Certified bond orders and spin densities of a seven-site cluster with 11 bonds in the Hubbard model

The seven sites have one orbital each, and the 11 bonds are 1–2–…–7, 1–7, 2–6, 2–7, 3–6 and 3–7. The Hamiltonian is H = −t Σ hᵢⱼ + U Σ nᵢ↑nᵢ↓, where hᵢⱼ = Σσ (c†ᵢσ cⱼσ + h.c.) hops along a bond. Here t = 1 and U = 3, so energies are in units of t.

Consider the lowest state of this finite lattice model with six electrons and total spin S = Sᶻ = 1, or the equal mixture if there are several. We bound its expectation values of 12 local operators X, such as h₂₇, Sᶻ₁, n₂↑n₂↓ and S₄·S₅. A bond's order is ⟨hᵢⱼ⟩/2.

Bounds are rounded outwards (lower ones down, upper ones up, after a tiny safety margin that can shift even round values). Ratios and percentages come from the printed numbers.

The one-electron levels are −3.489, −1.289, 0 (twice), 1, 1.778 and 2, so six free electrons leave an open shell, with two in the two orbitals at 0. A Lanczos vector of spin 1 over 735 determinants shows that the lowest triplet has ⟨H⟩ ≤ −6.8018, against −6.3039 for the best determinant found, a correlation energy of 0.4979. So that triplet's ⟨X⟩ lies between the least and greatest values over all moments that obey its ceiling on ⟨H⟩, make ⟨A†B⟩ a positive semidefinite matrix, and have ⟨A†Z⟩ = 0 for Z = Σnᵢ − 6 and the total Sᶻ − 1 and S⁺. They are also invariant under the four permutations of the sites that preserve H. A and B run over 1, cᵢσ, nᵢ, nᵢ↑nᵢ↓, cᵢ↑cᵢ↓ and the spins Sᵢ and the families below, together with adjoints, spin-rotated images and i ↔ j.

level | added | moments | ⟨H⟩ ≥ | room under the ceiling | room/correlation energy | seconds for all X
1 | nᵢ↓cᵢ↑ on the 7 sites | 187 | −7.2965 | 0.4947 | 99% | 1.8
2 | Sᶻᵢcⱼ↑ + S⁻ᵢcⱼ↓ on the 11 bonds; Sᶻᵢcₖ↑ + S⁻ᵢcₖ↓ on the 8 pairs i, k two bonds apart | 789 | −6.9036 | 0.1018 | 20% | 23
3 | c†ⱼ↓cᵢ↑cᵢ↓ on the 11 bonds; c†ᵢσ cⱼσ′ and cᵢσ cⱼσ′ on the 11 bonds; nᵢcⱼ↑ on the 11 bonds | 1944 | −6.8355 | 0.0337 | 6.8% | 160
4 | stationarity conditions, ⟨[H, A†B]⟩ = 0, true of any eigenstate, for A and B of the form cᵢ↑ or nᵢ↓cᵢ↑ | 1944 | −6.8327 | 0.0309 | 6.2% | 130

Each end of each interval on ⟨X⟩ has its own verified certificate.

X | free electrons | level 1 | level 2 | level 3 | level 4 | symmetry-averaged trial state
h₁₂ | 0.935 | [0.21, 1.26] | [0.57, 1.09] | [0.697, 1.000] | [0.796, 0.916] | 0.859
h₂₃ | 0.688 | [0.31, 0.93] | [0.46, 0.77] | [0.533, 0.708] | [0.588, 0.654] | 0.624
h₂₇ | 1.168 | [−0.03, 1.59] | [0.84, 1.41] | [1.038, 1.327] | [1.087, 1.249] | 1.230
h₃₄ | 0.955 | [0.35, 1.33] | [0.69, 1.10] | [0.790, 1.010] | [0.852, 0.949] | 0.903
h₃₆ | 0.681 | [−0.21, 1.40] | [0.16, 0.96] | [0.310, 0.778] | [0.435, 0.649] | 0.522
h₂₇ − h₃₆ | 0.487 | [−1.08, 1.54] | [0.08, 1.13] | [0.364, 0.941] | [0.483, 0.785] | 0.708
Sᶻ₁ | 0.250 | [−0.19, 0.49] | [0.07, 0.41] | [0.174, 0.359] | [0.215, 0.319] | 0.281
Sᶻ₂ | 0.000 | [−0.16, 0.27] | [−0.068, 0.077] | [−0.047, 0.018] | [−0.037, 0.009] | −0.030
n₂↑n₂↓ | 0.085 | [0.005, 0.168] | [0.028, 0.103] | [0.0408, 0.0831] | [0.0574, 0.0690] | 0.0605
n₄↑n₄↓ | 0.261 | [−0.01, 0.26] | [0.051, 0.203] | [0.085, 0.175] | [0.110, 0.147] | 0.135
S₃·S₆ | −0.006 | [−0.64, 0.64] | [−0.20, 0.11] | [−0.106, 0.061] | [−0.068, 0.036] | −0.004
S₄·S₅ | −0.093 | [−0.65, 0.65] | [−0.41, 0.01] | [−0.325, −0.086] | [−0.264, −0.141] | −0.210

Level 2 proves that ⟨h₂₇⟩ > ⟨h₃₆⟩. Level 3 proves that the interaction lowers ⟨n₂↑n₂↓⟩. Level 4 proves that the interaction lowers ⟨S₄·S₅⟩. No level proves that the spin density on site 2 is negative, as in the trial state. Subtracting level 4's intervals of h₂₇ and h₃₆ would give [0.438, 0.814], 1.25 times as wide as bounding the difference itself. Stationarity narrows the intervals by 29% for Sᶻ₂ up to 73% for n₂↑n₂↓.

A worse trial state raises the ceiling. At level 3 the interval for h₃₆ then grows like this:

ceiling raised by | room | interval | width/√room
0 | 0.0337 | [0.310, 0.778] | 2.5
0.03 | 0.0637 | [0.230, 0.868] | 2.5
0.1 | 0.1337 | [0.105, 1.016] | 2.5
0.5 | 0.5337 | [−0.241, 1.453] | 2.3

From the first row to the third, the width goes as the room to the power 0.48, near the ½ expected if the least energy at fixed ⟨X⟩ is quadratic in ⟨X⟩.